Bounds on the strength of the ¹A₁ → ¹B₂ line of ozone

Ozone, O₃, lies in the yz plane, with z pointing from O along the bisector of its two equal bonds. It has O–O′ = 1.25 Å and ∠O′OO′ = 118°. Ĥ is the Coulomb Hamiltonian of 16 electrons (8 more are frozen) in 11 orbitals: 2b₂² 4a₁² 5a₁² 3b₂² 1b₁² 4b₂² 6a₁² 1a₂² of Hartree–Fock (RHF) in cc-pVDZ, and the 3 virtual combinations closest to the STO-3G space. Its rounded integrals define a finite-basis problem, not the continuum one. Energies are in mEh, with totals counted from E(RHF) = −224.273 Eh. The Fock levels are 2b₂ −1450 (73% on O′), 4a₁ −1084 (61% on O′), 5a₁ −840 (52% on O′), 3b₂ −802 (73% on O′), 1b₁ −795 (61% on O), 4b₂ −559 (99% on O′), 6a₁ −542 (81% on O′), 1a₂ −483 (100% on O′), 2b₁ 5 (61% on O′), 7a₁ 425 (64% on O′) and 5b₂ 531 (55% on O′). Percentages are uncertified weights of orbitals on sets of like atoms and, below, of vectors in excitations i → a of the RHF determinant (only the largest are listed). The active orbitals are then relaxed to minimize the mean energy of the two states below (CASSCF), and keep their names.

ψ₀ is the lowest of 2351 ¹A₁ states and ψ₁ the lowest of 2276 ¹B₂ states (in C₂v), ω above it. Bound T = |⟨ψ₁|Σy|ψ₀⟩|, with the sum over electrons, in bohr, and this component's oscillator strength f = ⅔ωT² (ω in Eh), given sharp floors under the next level of each symmetry. The trial pairs φ₀, φ₁ start from the determinant with RHF's occupations and its best combination of single excitations (rank 0/1), and are improved by the Ritz method in their Krylov spaces. Bounds are rounded outwards. Widths are taken from the printed bounds; other table entries, intermediate steps and diagnostics use unrounded values.

As an exception, the bounds on f come from the printed ones on T and ω. The sines s₀ and s₁ and the margin e are rounded up, and the percentage after “at least” down.

ψ₁ is 69% 1a₂ → 2b₁, 11% 1b₁ 1a₂ → 2b₁² and 5.6% 4b₂ → 7a₁. The second levels, rounded down and proved by untimed Cholesky factorizations, are β = −18 for ¹A₁ (60% 6a₁² → 2b₁²) and 83 for ¹B₂ (66% 4b₂ 6a₁ → 2b₁²). Filling the highest eigenvalues of y in these orbitals, 2.61, 2.02, 2.01, 1.21, 0.21, 0, −0.21 and −1.21, with 16 electrons gives ‖Σy‖ ≤ 13.3.

A trial state with mean energy E and spread σ is within an angle tan θ ≤ σ/(β − E) of its target; call the resulting sines s₀ and s₁. Let t = |⟨φ₁|Σy|φ₀⟩|, and let Δ_j = √(‖Σy φ_j‖² − t²) be the size of whatever else the operator makes of φ_j. Splitting each ψ along and across its φ, Cauchy–Schwarz puts T within e = s₁Δ₀ + s₀Δ₁ + s₀s₁‖Σy‖ of t cos θ₀ cos θ₁.

At Krylov 12, tan θ₀ ≤ 8.644/(−18 + 204.58) and tan θ₁ ≤ 8.782/(83 − 12.12), so s₀ = 0.0463 and s₁ = 0.123. There t = 0.8291, Δ₀ = 1.97 (26% 3b₂ → 7a₁ and 22% 6a₁ → 5b₂) and Δ₁ = 2.18 (34% 1a₂² → 2b₁² and 9.5% 3b₂ 1a₂ → 2b₁ 7a₁). So e = 0.123×1.97 + 0.0463×2.18 + 0.0463×0.123×13.3 ≈ 0.419, and T lies between 0.9913×0.8291 − e and 0.8291 + e, in [0.40, 1.25]. Temple's corrections σ²/(β − E) are 0.400 and 1.09, which put ω in [215.6, 217.2] about E₁ − E₀ = 216.70.
trial pair | dimensions | ms | t | Δ₀ | Δ₁ | s₀ | s₁ | T | ω | f
rank 0/1 | 1/7 | 0.7 | 1.330 | 2.63 | 2.80 | no bound, as E > β | – | – | – | –
Krylov 2 | 2/2 | 25 | 1.136 | 2.20 | 2.39 | 0.897 | 1.000 | [0, 18] | [−6454, 773] | ≤ 170
Krylov 4 | 4/4 | 53 | 0.9794 | 1.95 | 2.15 | 0.615 | 0.921 | [0, 12] | [−111, 321] | ≤ 31
Krylov 6 | 6/6 | 82 | 0.8916 | 1.93 | 2.16 | 0.405 | 0.716 | [0, 7.0] | [143, 251] | [0, 8.2]
Krylov 8 | 8/8 | 120 | 0.8516 | 1.96 | 2.19 | 0.240 | 0.422 | [0, 3.6] | [201, 228] | [0, 2.0]
Krylov 12 | 12/12 | 170 | 0.8291 | 1.97 | 2.18 | 0.0463 | 0.123 | [0.40, 1.25] | [215.6, 217.2] | [0.02, 0.23]
Krylov 16 | 16/16 | 220 | 0.8184 | 1.97 | 2.18 | 0.0103 | 0.0774 | [0.63, 1.01] | [216.24, 216.70] | [0.057, 0.148]
Krylov 24 | 24/24 | 350 | 0.8210 | 1.97 | 2.18 | 0.000929 | 0.0229 | [0.773, 0.869] | [216.586, 216.624] | [0.086, 0.110]

At Krylov 24, 95% of e comes from the upper state's angle alone; the upper state is 71 below its β, and the lower one 187. T's interval, of first order in the errors, is 12% of its middle wide, while ω's, of second order, is 0.018%. This space has no diffuse or outer correlating orbitals, so the real line can lie far from the model's. The starting pair gives f = 0.271, at least 146% too high.

Varying ∠O′OO′, with new orbitals, Krylov 24 gives:
∠O′OO′ | upper state | s₀ | s₁ | T | ω
90° | 72% 1a₂ → 2b₁ and 12% 1b₁ 1a₂ → 2b₁² | 0.00213 | 0.0223 | [0.685, 0.763] | [176.194, 176.228]
118° | 69% 1a₂ → 2b₁ and 11% 1b₁ 1a₂ → 2b₁² | 0.000929 | 0.0229 | [0.773, 0.869] | [216.586, 216.624]
140° | 62% 1a₂ → 2b₁ and 12% 4b₂ → 7a₁ | 0.00412 | 0.0681 | [0.60, 0.94] | [222.45, 222.71]
160° | 44% 1a₂ → 2b₁ and 24% 4b₂ → 7a₁ | 0.0605 | 0.173 | [0, 1.3] | [214.9, 216.1]

The energy ω is higher at 140° than at any other value shown.